Frustrating spins 1/2 on a 13-site fragment of the kagome lattice

All 13 sites have spin s = 1/2. H = Σ J Sᵢ·Sⱼ over 17 bonds:
J = 2 on 1–3, 2–4, 3–5, 3–6, 4–7, 4–8, 9–12, 10–11, 11–12, 12–13
J = −1 on 1–2, 6–9, 7–9
J = x on 5–6, 6–7, 7–8, 9–11
As x rises from 0, bound the first point x* at which the ground state's total spin changes.

Bounds are rounded outwards (lower ones down, upper ones up), and the intercepts and slopes of the states' lines are rounded up. Percentages come from the printed bounds.

Write H = A + xB. For x ≤ 0, Lieb–Mattis applies to the sublattices {1,2,5…9,11,13} and {3,4,10,12}, of spins 9×1/2 = 9/2 and 4×1/2 = 2, so S = 5/2. Let E be the lowest energy with S = 5/2, and F that of the other 6 sectors. Certified diagonalization (0.2 s) gives, at x = 0:
S | multiplets | energy ≥ | slope ⟨B⟩ ≤
1/2 | 429 | −8.606 | 0.237
3/2 | 572 | −8.845 | 0.476
5/2 | 429 | −9.236 | 0.809
7/2 | 208 | −7.749 | 0.908
9/2 | 65 | −3.853 | 0.970
11/2 | 12 | 0.117 | 0.973
The one sector left out has energy ≥ 4.249.

Split B into solvable pieces, with S(…) summing spins:
  0.5 S₆·S(5,7) ≥ −0.5×(1/2)×(1 + 1) = −0.5; likewise S₇·S(6,8)
  0.5 S₅·S₆ ≥ −0.5×(1/2)×(1/2 + 1) = −0.375; likewise S₇·S₈
  S₉·S₁₁ ≥ −(1/2)×(1/2 + 1) = −0.75
Pairs in several pieces get their full J: 2×0.5 = 1 on 5–6, 6–7 (and pairs equivalent by symmetry). So B ≥ −2×0.5 − 2×0.375 − 0.75 = −2.5. By Weyl, F ≥ −8.845 − 2.5x while E's state at x = 0 gives E ≤ −9.235 + 0.809x, so x* ≥ 0.39/3.309 ≥ 0.117.

E and F are concave, so they lie above their chords and below their states' lines ⟨A⟩ + x⟨B⟩. The spin holds while one of E's lines is under F's chords, and has changed once one of F's lines is under E's chords. A coarse scan first finds the spin changed at x = 1, so start there.
x = 1: E ≥ −8.496 with line −9.142 + 0.647x, and F ≥ −8.794 (S = 1/2) with line −8.186 − 0.607x.
  −9.235 + 0.809x minus F's chord is −0.39 at 0 and 0.368 at 1, so x* ≥ 1×0.39/0.758 ≥ 0.51.
  −8.186 − 0.607x minus E's chord is 1.05 at 0 and −0.297 at 1, so x* ≤ 1×1.05/1.347 ≤ 0.78.
x = 0.6: E ≥ −8.772 with line −9.209 + 0.73x, and F ≥ −8.638 (S = 3/2) with line −8.683 + 0.077x.
  [0, 0.6] is safe: at worst, at 0.6, −8.771 < −8.638.
  −9.209 + 0.73x minus F's chord is −0.133 at 0.6 and 0.315 at 1, so x* ≥ 0.6 + 0.4×0.133/0.448 ≥ 0.718.
  −8.186 − 0.607x minus E's chord is 0.2218 at 0.6 and −0.297 at 1, so x* ≤ 0.6 + 0.4×0.2218/0.5188 ≤ 0.772.
x = 0.8: E ≥ −8.63 with line −9.182 + 0.693x, and F ≥ −8.686 (S = 1/2) with line −8.315 − 0.462x.
  −9.182 + 0.693x minus F's chord is −0.1282 at 0.6 and 0.0584 at 0.8, so x* ≥ 0.6 + 0.2×0.1282/0.1866 ≥ 0.737.
  −8.315 − 0.462x minus E's chord is 0.1798 at 0.6 and −0.0546 at 0.8, so x* ≤ 0.6 + 0.2×0.1798/0.2344 ≤ 0.754.
x = 0.75: E ≥ −8.664 with line −9.1906 + 0.7023x, and F ≥ −8.6637 (S = 1/2) with line −8.347 − 0.422x.
  [0.6, 0.75] is safe: at worst, at 0.75, −8.6638 < −8.6637.
  −9.1906 + 0.7023x minus F's chord is −0.000175 at 0.75 and 0.05724 at 0.8, so x* ≥ 0.75 + 0.05×0.000175/0.057415 ≥ 0.7501.
  −8.347 − 0.422x minus E's chord is 0.0005 at 0.75 and −0.0546 at 0.8, so x* ≤ 0.75 + 0.05×0.0005/0.0551 ≤ 0.7505.

So 0.7501 ≤ x* ≤ 0.7505. The width is 0.053% of the lower end, and Weyl's bound reached 16% of that end. To first order in x, S = 1/2 would cross at (−8.606 + 9.236)/(0.809 − 0.237) ≈ 1.10. Classical spins start to cant near 0.730. Further diagonalization finds a ground state with S = 1/2 at x = 0.752, 1, 1.5, 2, 3, 5 and 10.